Band bottom of a rectangular array of quantum dots with plane group p2mm

A particle in the infinite continuum has H = −∇²/(4π²) + V. The cell is spanned by perpendicular vectors of lengths 1 and 1.5. With centres in fractional coordinates, V = −0.6 in a square of side 0.56 (parallel to the axes) centred at (0, 1/2); and V = 0 elsewhere. Bound its least energy E₀.

Bounds are rounded outwards (lower ones down, upper ones up), and each term in a sum's upper bound is rounded up. Percentage widths come from the printed numbers.

The squares fill f = 0.56²/1.5 ≈ 0.209067 of the cell. So ⟨V⟩ ≈ −0.12544, its variance is σ² ≈ 0.059529, and −0.6 ≤ E₀ ≤ −0.1254. Wave vectors are listed in the reciprocal basis, so exp(2πi G·r) is periodic for integers G = (h, j), and |G|² = h² + (4/9)j². The ground state is periodic, and every wave but the constant has kinetic energy t = |G|² ≥ 4/9. Temple's bound fails, since 4/9 − 0.6 doesn't exceed ⟨V⟩. Capping all those t at 4/9 lowers H to 4/9 + V minus 4/9 times the projector on the constant. So E is a lower bound if 4/9 + V − E is positive, with harmonic mean at least 4/9. At E = −0.3264 that mean is 1/(0.209067/(4/9 − 0.2736) + 0.790933/(4/9 + 0.3264)) ≈ 0.44449.

The Fourier coefficients are V(G) = V f F S, where F is the product of sin x/x at x = π × side × each Cartesian component of G, and S is the mean of exp(−2πi G·r) over the centres. Let w sum |V(G)|² over a set of equivalent G, so that by Parseval the w total σ². Off the constant, H ≥ t − 0.6, so by the Schur complement any E below −7/45 with Σ w/(t − 0.6 − E) ≤ ⟨V⟩ − E is a lower bound. Try E = −0.2952, with F and w calculated from unrounded values:

G | count | t | F | S | w | w/(t − 0.3048) ≤
(0, 1) | 2 | 4/9 | 0.786 | −1 | 0.019442 | 0.13923
(1, 0) | 2 | 1 | 0.558 | 1 | 0.0098108 | 0.01412
(1, 1) | 4 | 13/9 | 0.439 | −1 | 0.012122 | 0.01064
(0, 2) | 2 | 16/9 | 0.305 | 1 | 0.002920 | 0.00199
(1, 2) | 4 | 25/9 | 0.170 | 1 | 0.001820 | 0.00074
(2, 0) | 2 | 4 | −0.105 | 1 | 0.0003445 | 0.00010
(0, 3) | 2 | 4 | −0.105 | −1 | 0.0003445 | 0.00010
(2, 1) | 4 | 40/9 | −0.082 | −1 | 0.0004256 | 0.00011

The remaining 0.0123, or 21% of σ², has t ≥ 5 and adds at most 0.00262. The total, 0.16965, is under ⟨V⟩ − E ≥ 0.16975, so E₀ ≥ −0.2952, which beats −0.3264.

Now keep all waves below t = Λ, and write [g] for a function's matrix in them. Schur's bound subtracts ([V²] − [V]²)/(Λ − 0.6 − E) from [V]. Capping the kinetic energy at Λ replaces [V] by [1/(Λ + V − E)]⁻¹ − Λ + E, since a positive g is at least [1/g]⁻¹. Either way, E is a lower bound if t plus that matrix has no eigenvalue below E.

waves | Λ | Ritz (upper) | Schur | capped | width/(⟨V⟩ − E₀) | time
1 | 4/9 | −0.12 | −0.39 | −0.33 | 251% | 4 ms
9 | 16/9 | −0.201 | −0.226 | −0.221 | 24% | 4 ms
27 | 52/9 | −0.2078 | −0.2114 | −0.2112 | 4.1% | 6 ms
65 | 136/9 | −0.20879 | −0.20955 | −0.20953 | 0.89% | 11 ms
199 | 388/9 | −0.20900 | −0.20916 | −0.20916 | 0.19% | 49 ms
599 | 128 | −0.209046 | −0.209077 | −0.209077 | 0.037% | 0.8 s

So −0.209077 ≤ E₀ ≤ −0.209046. The table's percentages take ⟨V⟩ − E₀ as 0.083606. From 65 waves on, the width falls about as Λ^−1.5. The Ritz state has kinetic energy 0.093, and 50% of its weight in the squares, which fill 21%.

Second-order perturbation theory has Σw/t ≈ 0.043745 + 0.009811 + 0.008392 + 0.001643 + 0.000655 + 0.000086 + 0.000086 + 0.000096, plus at most 0.00246. Its energy, in [−0.1925, −0.1899], is provably too high.

At other strengths:

V scaled by | ⟨V⟩ | capped, one wave | E₀ from 199 waves
−1 | 0.1254 | 0.0564 | [0.07917, 0.07923]
0.25 | −0.0314 | −0.0415 | [−0.03580, −0.03578]
1 | −0.1254 | −0.3264 | [−0.20916, −0.20900]
4 | −0.5018 | −2.0637 | [−1.5805, −1.5786]